Rotational levels of ²⁴Mg¹⁹F⁻ up to J = 80

For the ¹Σ⁺ state of ²⁴Mg¹⁹F⁻, let ρ = r/(1.845 Å) > 0 be the scaled bond length and z = 1 − 1/ρ. At rotational quantum number J, in cm⁻¹,

H_J = 0.4672(−d²/dρ² + J(J + 1)/ρ²) + V, V = 165500z² − 227000z³ − 4000z⁴ − 341000z⁵ + 2200000z⁶.

The constant B = 0.4672 belongs to the reduced mass 10.601 u. V was fitted to CCSD(T)/def2-TZVPPD energies from 1.60 to 2.37 Å (rms error 3 cm⁻¹ about its unrounded minimum) and made to keep a single well outside that range; the rounded numbers define H_J.

Bound the lowest eigenvalue E(J) for J ≤ 80, and the rotational constant B₀ = 0.4672⟨1/ρ²⟩ of the J = 0 state. All claims are about this model, not about experiment.

Bounds, including the coefficients of linear ones, the range of B₀'s percentage change and any figure marked "at least", are rounded outwards (lower ones down, upper ones up). Gaps and percentages come from the printed numbers.

By Sturm's theorem V ≥ 104080(z − 0.0004)² − 0.05 for all z < 1. The right side is Kratzer's potential, 104080/ρ² − 208076.7/ρ + 103996.7. Its 1/ρ² term joins the centrifugal one, leaving a Coulomb problem at any J. With g = 104080/0.4672 = 222773.973 and n = ½ + √(g + (J + ½)²),

E(J) ≥ 104080·0.9996²·(1 − g/n²) − 0.05.

At J = 0, n = 472.489642 and E ≥ 220.0; at J = 80, n = 479.304994 and E ≥ 3150.3. The curve 102900(z + 0.001)² − 1, also under V and with its own g = 220248.288, gives a lower bound β on the next level when n is raised by 1.

Trial functions ρ^p exp(−bρ) have rational moments. For J = 0 take p = 594 and b = 592, so that (1188 − k)⟨zᵏ⁺¹⟩ = (4 − 2k)⟨zᵏ⟩ + k⟨zᵏ⁻¹⟩ and ⟨z⟩ = 0.00337, ⟨z²⟩ = 0.000848133, ⟨z³⟩ = 5.678×10⁻⁶, ⟨z⁴⟩ = 2.14×10⁻⁶, ⟨z⁵⟩ = 1.20×10⁻⁸ and ⟨z⁶⟩ = 8.97×10⁻⁹. The kinetic energy is 0.4672·592²/1187 = 137.942 and ⟨V⟩ = 140.366 − 1.289 − 0.009 − 0.004 + 0.020. The sum ε, rounded up below, is an upper bound, and with the variance σ² Temple's lower bound is ε − σ²/(β − ε).

J | Kratzer's bound | p | b | ε | σ² | β | Temple's bound
0 | 220.0 | 594 | 592 | 277.03 | 191 | 655 | 276.51
20 | 415.1 | 592.7 | 590 | 471.84 | 191 | 849.4 | 471.33
40 | 977.6 | 589.8 | 585 | 1035.08 | 189 | 1409.8 | 1034.56
60 | 1895.7 | 584.14 | 576 | 1958.94 | 187 | 2324.4 | 1958.41
80 | 3150.3 | 575.8 | 563 | 3230.38 | 185 | 3573.9 | 3229.83

At J = 80 the gap between the bounds, relative to the rotational energy 2953, is 2.7% with Kratzer's curve (200 ms) and 0.019% with Temple's (60 ms, given β). Mixing in the powers ρ^(p−2) to ρ^(p+2) gives [3230.25718, 3230.25790], or 2.4×10⁻⁵% (3 ms, given β, p and b), and with ρ^(p−4) to ρ^(p+4) the gap is 6.8×10⁻⁸% (8 ms). Those nine functions give 276.912347 ≤ E(0) ≤ 276.912349, 471.724936 ≤ E(20) ≤ 471.724937, 1034.958150 ≤ E(40) ≤ 1034.958152, 1958.815527 ≤ E(60) ≤ 1958.815529 and 3230.257819 ≤ E(80) ≤ 3230.257821.

H_J is linear in λ = J(J + 1), so E is a minimum of linear functions and concave in λ. It lies above the chord from λ = 0 to 6480, and below the line given by the J = 0 trial function, whose ⟨1/ρ²⟩ is 1184²/(1188·1187). For all 81 values of J at once,

276.912 + 0.455763λ ≤ E(J) ≤ 277.03 + 0.464451λ.

At J = 40 (λ = 1640) this reads 1024.36332 ≤ E ≤ 1038.72964. The chord loses 11 there, against 57 for Kratzer's curve.

B₀ is the slope at λ = 0, so it lies between the slopes of the chords on either side. The operator is just as well defined for the unphysical λ = ±¼. Thirteen functions give E ≥ 276.796249181 at λ = −¼, E ≤ 276.912347997 at 0 and E ≥ 277.028446647 at ¼, so 0.46439460 ≤ B₀ ≤ 0.46439527. Zero-point motion thus changes the rotational constant of ²⁴Mg¹⁹F⁻ by −0.6005% to −0.6003%. Dunham's first-order estimate, with ω = 2√(0.4672·165500) and a₁ = −227000/165500 − 2, is B + 3B²(1 + a₁)/ω = 0.4644075, too high by at least 1.2×10⁻⁵.

Concavity also makes the rigid rotor E(0) + B₀λ an upper bound. Its certified excess, beside the usual centrifugal estimate (0.4672²/165500)λ², is:

J | excess | estimate
20 | [0.23314, 0.23343] | 0.232652
40 | [3.5613, 3.5625] | 3.5473
60 | [17.7810, 17.7836] | 17.667
80 | [55.9315, 55.9359] | 55.381

At J = 80 the estimate is too low by at least 0.55.

Gaps and ratios use the printed bounds unless stated. Intermediate decimals and uncertified values are each rounded from full precision.